Lower bounds from smaller clusters, for charges (−2, +4, +1, −3) of masses (5, 1, 1, 1)

Four point charges move in continuous three-dimensional space, with H = Σ pᵢ²/2mᵢ + Σᵢ<ⱼ qᵢqⱼ/rᵢⱼ and ħ = 1. Particles 1 to 4 have charges −2, +4, +1, −3 and masses 5, 1, 1, 1. E is the bottom of the spectrum, at zero total momentum. Labels such as 12 name groups of particles. Bound E by splitting H.

Bounds are rounded outwards (lower ones down, upper ones up). Gaps, and percentages of them, come from the printed numbers.

If H is split into pieces, E is at least the sum of their ground energies. An attraction −g/r with kinetic energy νk²/2, where the momentum k is conjugate to the separation, has the ground energy −g²/(2ν). An isolated pair has ν = 1/mᵢ + 1/mⱼ:
attracting pairs | g | ν | energy alone
12 | 8 | 1.2 | −80/3
13 | 2 | 1.2 | −5/3
24 | 12 | 2 | −36
34 | 3 | 2 | −2.25

Drop the repulsions (14, 23) and divide each particle's kinetic energy equally among its attractions. Rounded down, the pairs get ν₁₂ = ν₁₃ = 0.6; ν₂₄ = ν₃₄ = 1, so E ≥ −½[64/0.6 + 4/0.6 + 144/1 + 9/1] ≥ −133.17. Better, particle 1 gives all to 12; 2 gives 0.68 to 12 and 0.32 to 24; 3 gives 0.4 to 13 and 0.6 to 34; 4 gives all to 24. Then ν₁₂ = 0.88; ν₁₃ = 0.4; ν₂₄ = 1.32; ν₃₄ = 0.6, and E ≥ −½[64/0.88 + 4/0.4 + 144/1.32 + 9/0.6] ≥ −103.41.

At zero total momentum p₁ can be eliminated, and any combination Σcₙpₙ with cⱼ − cᵢ = 1 (and c₁ = 0) is conjugate to the separation of i and j. A semidefinite program picks
k₁₂ = p₂ + 0.268p₃ + 0.565p₄, ν₁₂ = 1.015
k₁₃ = 0.058p₂ + p₃ + 0.091p₄, ν₁₃ = 0.547
k₂₄ = −0.317p₂ + 0.114p₃ + 0.683p₄, ν₂₄ = 1.786
k₃₄ = 0.056p₂ − 0.796p₃ + 0.204p₄, ν₃₄ = 0.877
To three decimals, Σνk² is 1.199p₂² + 1.199p₃² + 1.198p₄² + 0.4p₂·p₃ + 0.399p₂·p₄ + 0.4p₃·p₄, and twice the kinetic energy is 1.2p₂² + 1.2p₃² + 1.2p₄² + 0.4p₂·p₃ + 0.4p₂·p₄ + 0.4p₃·p₄. Unrounded, the latter minus the former is positive semidefinite. So E ≥ −½[64/1.015 + 4/0.547 + 144/1.786 + 9/0.877] ≥ −80.63.

A triple can also keep part of a repulsion. Each takes a positive part of the kinetic form, which fixes its three ν (rounded here, with their shares of the isolated values; the rest of each is spent in triples that lack that pair). Its energy is at least inf (hφ)/φ for its Hamiltonian h and any φ > 0 (Barta). Here log φ is a polynomial of 255 terms in compactified distances, and Bernstein expansions verify the infimum. With optimized shares:
123: potential −0.88/r₁₂ − 2/r₁₃ + 1.48/r₂₃, with ν₁₂ = 0.1470 (12%), ν₁₃ = 0.6777 (56%), ν₂₃ = 0.5142 (26%). Its pair 13 alone would have −2.951, and the triple is above −2.971.
124: potential −7.12/r₁₂ − 10.44/r₂₄ + 6/r₁₄, with ν₁₂ = 1.048 (87%), ν₂₄ = 1.706 (85%), ν₁₄ = 0.871 (73%). Its pair 24 alone would have −31.94, and the triple is above −37.106.
234: potential −1.56/r₂₄ − 3/r₃₄ + 2.52/r₂₃, with ν₂₄ = 0.2899 (14%), ν₃₄ = 1.0028 (50%), ν₂₃ = 0.4660 (23%). Its pair 34 alone would have −4.487, and the triple is above −4.542.
No attraction goes to 134. So E ≥ −2.971 − 37.106 − 4.542 ≥ −44.62.

From above, 200 correlated Gaussians give E ≤ −44.00, in ball arithmetic. Relative to that energy:
pieces | E ≥ | gap | seconds
pairs, equal shares | −133.17 | 203% | –
pairs, tuned shares | −103.41 | 135% | –
pairs, mixed momenta | −80.63 | 83% | 0.04
triples | −44.62 | 1.4% | 62
Thus −44.62 ≤ E ≤ −44.00, from the row for triples. Triples close 98% of the gap that pairs leave.

The rest is uncertified. The triples' own trial energies add up to −44.46, so up to about 26% of their gap comes from bounding them, and the rest from the splitting. With the repulsions dropped, the best triples would give about −78.7. In the Gaussian state the repulsion is 19.5 (14) and 3.47 (23), or 63% of the pairs' gap of 36.63. Each triple's mean in that state exceeds its bound. The last column is the loss, relative to |E|, of the best splitting without that triple and its copies.
triple | mean | excess, over all copies | loss without it
123 | −2.787 | 0.184 | 2.7%
124 | −36.952 | 0.154 | 60%
234 | −4.268 | 0.274 | 7.2%

The relaxations' optimal ⟨1/r⟩, beside the Gaussian state's:
pairs | coupling | pairs' optimum | triples' optimum | Gaussians
12 | −8 | 7.88 | 5.5 | 5.59
13 | −2 | 3.66 | 1.3 | 0.905
14 | +6 | dropped | 3.1 | 3.25
23 | +4 | dropped | 1.0 | 0.868
24 | −12 | 6.72 | 5.1 | 5.15
34 | −3 | 3.42 | 1.2 | 0.884